Building the Kantorovich potential of six atoms on 12 sites of a triangular lattice

A finite lattice model has six atoms, at most one per site. Along two unit vectors at 60°, the sites are A (0,0), B (1,0), C (2,0), D (0,1), E (1,1), F (2,1), G (3,1), H (0,2), J (1,2), K (2,2), L (0,3), M (0,4):

  A B C
   D E F G
    H J K
     L
      M

The soft-core pair energy 200/(1 + r⁶/27) is rounded to w = 193, 100, 59, 15, 7, 3, 2, 1 at squared distances r² = 1, 3, 4, 7, 9, 12, 13, 16. The mean occupations are ρ = A 0.4, B 0.7, C 0.5, D 0.7, E 0.6, F 0.2, G 0.8, H 0.2, J 0.4, K 0.8, L 0.4, M 0.3. A plan is a mixture of configurations (lists of occupied sites) with these means, and V is the least mean repulsion of any plan. No quantum state with these occupations has less.

The pair energies are
    B   C   D   E   F   G   H   J   K   L   M
A 193  59 193 100  15   2  59  15   3   7   1
B     193 193 193 100  15 100  59  15  15   2
C         100 193 193 100  59 100  59  15   3
D             193  59   7 193 100  15  59   7
E                 193  59 193 193 100 100  15
F                     193 100 193 193  59  15
G                          15 100 193  15   7
H                             193  59 193  59
J                                 193 193 100
K                                     100  59
L                                         193

Given any potential u on the sites, call a configuration's repulsion minus its sum of u its net energy. If c is the lowest of the 924 net energies, averaging gives V ≥ c + Σ u_i ρ_i. Start from the Fermi–Amaldi potential, 5/6 of Σ_{j≠i} w_ij ρ_j, rounded: u = A 323, B 432, C 474, D 427, E 611, F 636, G 288, H 521, J 585, K 376, L 333, M 168. The lowest is ACFHKM, with c = 936 − 323 − 474 − 636 − 521 − 376 − 168 = −1562, so V ≥ −1562 + 2514.3 = 952.3.

If every lowest configuration has at most k atoms in a set S, but ρ(S) > k, raising u on S by δ gains δ(ρ(S) − k), until a fuller configuration ties. Each step scans many sets for an S with a large gain. It lists the configurations that are lowest, then one that ties with them soonest and its present net energy.
1. S = BCDEGK has ρ = 4.1 but gets 2 from ACFHKM. ACEGHM has 3 there, at 924 − 323 − 474 − 611 − 288 − 521 − 168 = −1461, so δ = 101. Now u = (323, 533, 575, 528, 712, 636, 389, 521, 585, 477, 333, 168), c = −1764, V ≥ 1164.4.
2. S = BEFJL has ρ = 2.3 but gets 1 from ACEGHM, ACFHKM. ACDFKL has 2 there, at 1129 − 323 − 575 − 528 − 636 − 477 − 333 = −1743, so δ = 21. Now u = (323, 554, 575, 528, 733, 657, 389, 521, 606, 477, 354, 168), c = −1785, V ≥ 1191.7.
3. S = JK has ρ = 1.2 but gets at most 1 from ACDFKL, ACEGHM, ACFHKM. BCDJKM has 2 there, at 1198 − 554 − 575 − 528 − 606 − 477 − 168 = −1710, so δ = 75. Now u = (323, 554, 575, 528, 733, 657, 389, 521, 681, 552, 354, 168), c = −1860, V ≥ 1206.7.
4. S = EFGHJL has ρ = 2.6 but gets at most 2 from ACDFKL, ACFHKM, BCDJKM. ACEGHK has 3 there, at 1253 − 323 − 575 − 733 − 389 − 521 − 552 = −1840, so δ = 20. Now u = (323, 554, 575, 528, 753, 677, 409, 541, 701, 552, 374, 168), c = −1900, V ≥ 1218.7.
5. S = ABCDEJM has ρ = 3.6 but gets 3 from ACDFKL, ACEGHK, ACFHKM. ACEGJM has 5 there, at 1047 − 323 − 575 − 753 − 409 − 701 − 168 = −1882, so δ = 18/2 = 9. Now u = (332, 563, 584, 537, 762, 677, 409, 541, 710, 552, 374, 177), c = −1927, V ≥ 1224.1.
6. S = BHJL has ρ = 1.7 but gets 1 from ACDFKL, ACEGHK, ACEGJM, ACEHKM, ACFHKM, BDEGKM. ABCHJK has 3 there, at 1359 − 332 − 563 − 584 − 541 − 710 − 552 = −1923, so δ = 4/2 = 2. Now u = (332, 565, 584, 537, 762, 677, 409, 543, 712, 552, 376, 177), c = −1929, V ≥ 1225.5.
7. S = ABCDEFGJK has ρ = 5.1 but gets at most 5 from ABCHJK, ACDFKL, ACEGHK, ACEGJM, ACEHKM, ACFHKM, BCDGKL, BCDJKM, BDEGKL, BDEGKM. BCDGJK has 6 there, at 1442 − 565 − 584 − 537 − 409 − 712 − 552 = −1917, so δ = 12. Now u = (344, 577, 596, 549, 774, 689, 421, 543, 724, 564, 376, 177), c = −1989, V ≥ 1226.7.
8. S = ABFG has ρ = 2.1 but gets at most 2 from ABCHJK, ACDFKL, ACEGHK, ACEGJM, BCDGJK, BCDGKL, BCDJKM, BDEGKL, BDEGKM. BDFGJM has 3 there, at 1150 − 577 − 549 − 689 − 421 − 724 − 177 = −1987, so δ = 2. Now u = (346, 579, 596, 549, 774, 691, 423, 543, 724, 564, 376, 177), c = −1993, V ≥ 1226.9.

The lowest configurations can now be mixed into ρ, and such a plan attains the bound:
probability | configuration | repulsion | sum of u
0.3 | BDEGKL | 1272 | 3265
0.1 | ABCHJK | 1359 | 3352
0.1 | ACDFKL | 1129 | 3122
0.1 | ACEGHK | 1253 | 3246
0.1 | ACEGJM | 1047 | 3040
0.1 | BCDGJK | 1442 | 3435
0.1 | BDEGKM | 1073 | 3066
0.1 | BDFGJM | 1150 | 3143
Hence V = 0.3·1272 + 0.1·1359 + 0.1·1129 + 0.1·1253 + 0.1·1047 + 0.1·1442 + 0.1·1073 + 0.1·1150 = 1226.9, which is 281.76 below the mean field, Σ_{i<j} w_ij ρ_i ρ_j = 1508.66. Relative to that 281.76, the gap was 97% initially, 12% after step 2, 2.9% after step 4, 0.50% after step 6 and 0.071% after step 7.

A state with this density exceeds V by its mean net energy above c. The next configurations are BCDJKM (2 above), ACEGJL (5 above), ACEJKM (5 above), ACGHJK (6 above), BCDFKL (6 above) and BDEGJK (8 above). So any state with this density, quantum or classical, whose repulsion is at most 1227.1 has at least 90% of its probability on the nine lowest ones.